A wire network of nine cells at flux 1/10 per square

· 1 2 · ·
3 4 2 5 5
· 6 7 5 ·
8 9 · · ·

Equal digits mark the unit squares of one cell, and thin wires follow the cells' outlines. With f = 1/10 flux quanta per square, bound the lowest eigenvalue λ of (−i d/ds − a)², where a is the vector potential along a wire and junctions are Kirchhoff. In a superconductor, λ sets the Little–Parks shift of Tc.

Bounds are rounded outwards (lower ones down, upper ones up). Percentages come from the printed bounds.

From the picture's lower left corner, the junctions are at A(2, 4), B(1, 3), C(2, 3), D(3, 3), E(1, 2), F(2, 2), G(3, 2), H(1, 1), I(2, 1), J(3, 1), K(1, 0). A ring of length P whose flux is δ from an integer costs at least (2πδ/P)². Share out each wire's kinetic energy among rings:

cells enclosed | wires | P | flux | level | share | share×level ≥
8 | HK HK′ | 4 | 1/10 | π²/400 | 1/2 | 0.0123
9 | HI HK IK | 4 | 1/10 | π²/400 | 1/6 | 0.0041
2, 5 | AC AD CF DJ FG GJ | 12 | 1/2 | π²/144 | 1/3 | 0.0228
5, 7 | DG DJ FG FI IJ | 10 | 2/5 | 4π²/625 | 1/3 | 0.0210
8, 9 | HI HK′ IK | 6 | 1/5 | π²/225 | 1/6 | 0.0073
1, 2, 3, 4 | AB AD BE′ DG EF FG | 10 | 1/2 | π²/100 | 1/6 | 0.0164
1, 2, 4, 7 | AB AD BE DG EF FI GJ IJ | 10 | 1/2 | π²/100 | 1/6 | 0.0164
2, 4, 6, 7 | AC AD BC BE DG EH GJ HI IJ | 10 | 1/2 | π²/100 | 1/3 | 0.0328
6, 7, 8, 9 | EF EH FG GJ HK′ IJ IK | 10 | 2/5 | 4π²/625 | 1/6 | 0.0105
1, 3, 4, 6, 9 | AB AC BE′ CF EH FI HK IK | 12 | 1/2 | π²/144 | 1/3 | 0.0228
3, 4, 6, 8, 9 | BC BE′ CF EH FI HK′ IK | 12 | 1/2 | π²/144 | 1/6 | 0.0114

No wire's shares may exceed 1 in all, and each wire collects share×level from every ring through it. The phase θ is for later.

wire | cells beside it | ℓ | θ = 2πf∫x dy | share used | cost per probability
AB | 1 | 2 | −π/5 | 2/3 | 0.0164 + 0.0164 + 0.0228 = 0.0556
AC | 1, 2 | 1 | −2π/5 | 1 | 0.0228 + 0.0328 + 0.0228 = 0.0784
AD | 2 | 2 | −3π/5 | 1 | 0.0228 + 0.0164 + 0.0164 + 0.0328 = 0.0884
BC | 1, 4 | 1 | 0 | 1/2 | 0.0328 + 0.0114 = 0.0442
BE | 3, 4 | 1 | −π/5 | 1/2 | 0.0164 + 0.0328 = 0.0492
BE′ | 3 | 3 | 0 | 2/3 | 0.0164 + 0.0228 + 0.0114 = 0.0506
CF | 2, 4 | 1 | −2π/5 | 5/6 | 0.0228 + 0.0228 + 0.0114 = 0.0570
DG | 2, 5 | 1 | −3π/5 | 1 | 0.0210 + 0.0164 + 0.0164 + 0.0328 = 0.0866
DJ | 5 | 6 | −9π/5 | 2/3 | 0.0228 + 0.0210 = 0.0438
EF | 4, 6 | 1 | 0 | 1/2 | 0.0164 + 0.0164 + 0.0105 = 0.0433
EH | 6 | 1 | −π/5 | 1 | 0.0328 + 0.0105 + 0.0228 + 0.0114 = 0.0775
FG | 2, 7 | 1 | 0 | 1 | 0.0228 + 0.0210 + 0.0164 + 0.0105 = 0.0707
FI | 6, 7 | 1 | −2π/5 | 1 | 0.0210 + 0.0164 + 0.0228 + 0.0114 = 0.0716
GJ | 5, 7 | 1 | −3π/5 | 1 | 0.0228 + 0.0164 + 0.0328 + 0.0105 = 0.0825
HI | 6, 9 | 1 | 0 | 2/3 | 0.0041 + 0.0073 + 0.0328 = 0.0442
HK | 8, 9 | 1 | −π/5 | 1 | 0.0123 + 0.0041 + 0.0228 = 0.0392
HK′ | 8 | 3 | 0 | 1 | 0.0123 + 0.0073 + 0.0105 + 0.0114 = 0.0415
IJ | 7 | 1 | 0 | 1 | 0.0210 + 0.0164 + 0.0328 + 0.0105 = 0.0807
IK | 9 | 2 | −2π/5 | 1 | 0.0041 + 0.0073 + 0.0105 + 0.0228 + 0.0114 = 0.0561

The cheapest wire bounds the whole, so λ ≥ 0.0392, set by HK. From above, London's trial state has constant modulus. If its phase winds (0, 0, 0, 0, 0, 0, 0, 0, 0) times around the cells, its loop currents 2πj obey Kirchhoff's equations, with lengths as resistances and winding − flux as the source:

4j₁ − j₂ − j₄ = −1/10
−j₁ + 6j₂ − j₄ − j₅ − j₇ = −1/5
4j₃ − j₄ = −1/10
−j₁ − j₂ − j₃ + 4j₄ − j₆ = −1/10
−j₂ + 8j₅ − j₇ = −3/10
−j₄ + 4j₆ − j₇ − j₉ = −1/10
−j₂ − j₅ − j₆ + 4j₇ = −1/10
4j₈ − j₉ = −1/10
−j₆ − j₈ + 4j₉ = −1/10

Thus j ≈ (−0.07036, −0.08452, −0.04923, −0.09690, −0.05826, −0.08352, −0.08157, −0.03890, −0.05561), and Σj×(right side) ≈ 0.08199. Times 4π², over the total length 31, this gives λ ≤ 0.1045. The windings (0, 0, 0, 0, 1, 0, 0, 0, 0) give the next-lowest value, 0.1284.

Solving on each wire gives an exact count. The levels below k² number Σ⌊kℓ/π⌋ plus the negative pivots of the Hermitian matrix with diagonal Σ cot kℓ and off-diagonals −Σexp(iθ)/sin kℓ.

Here every kℓ is below π, so only the pivots count.

k | pivots, A to K | count
0.3035 | 6.07, 8.10, 5.59, 3.58, 6.84, 7.79, 4.90, 7.95, 7.02, 2.13, 0.0024 | 0
0.3036 | 6.07, 8.09, 5.59, 3.58, 6.84, 7.78, 4.89, 7.95, 7.01, 2.13, −0.0011 | 1

The count gives 0.092112 ≤ λ ≤ 0.092173. The rings reach 43% of that upper bound, and London's exceeds it by 13%.

The three methods at this and other fields:

flux f | rings' bound, best shares | λ | London's bound | windings
1/12 | 0.0326 | 0.0681 to 0.0682 | 0.0726 | (0, 0, 0, 0, 0, 0, 0, 0, 0)
1/10 | 0.0417 | 0.092112 to 0.092173 | 0.105 | (0, 0, 0, 0, 0, 0, 0, 0, 0)
1/6 | 0.0988 | 0.160 to 0.161 | 0.202 | (0, 1, 0, 0, 0, 0, 0, 0, 0)
1/4 | 0.0607 | 0.130 to 0.131 | 0.277 | (0, 1, 0, 0, 1, 0, 0, 0, 0)
1/3 | 0.0371 | 0.112 to 0.113 | 0.336 | (0, 1, 0, 0, 1, 1, 0, 0, 0)
5/12 | 0.0579 | 0.137 to 0.138 | 0.407 | (0, 1, 0, 1, 1, 0, 0, 0, 1)
1/2 | 0.108 | 0.166 to 0.167 | 0.431 | (0, 1, 0, 1, 1, 0, 1, 0, 1)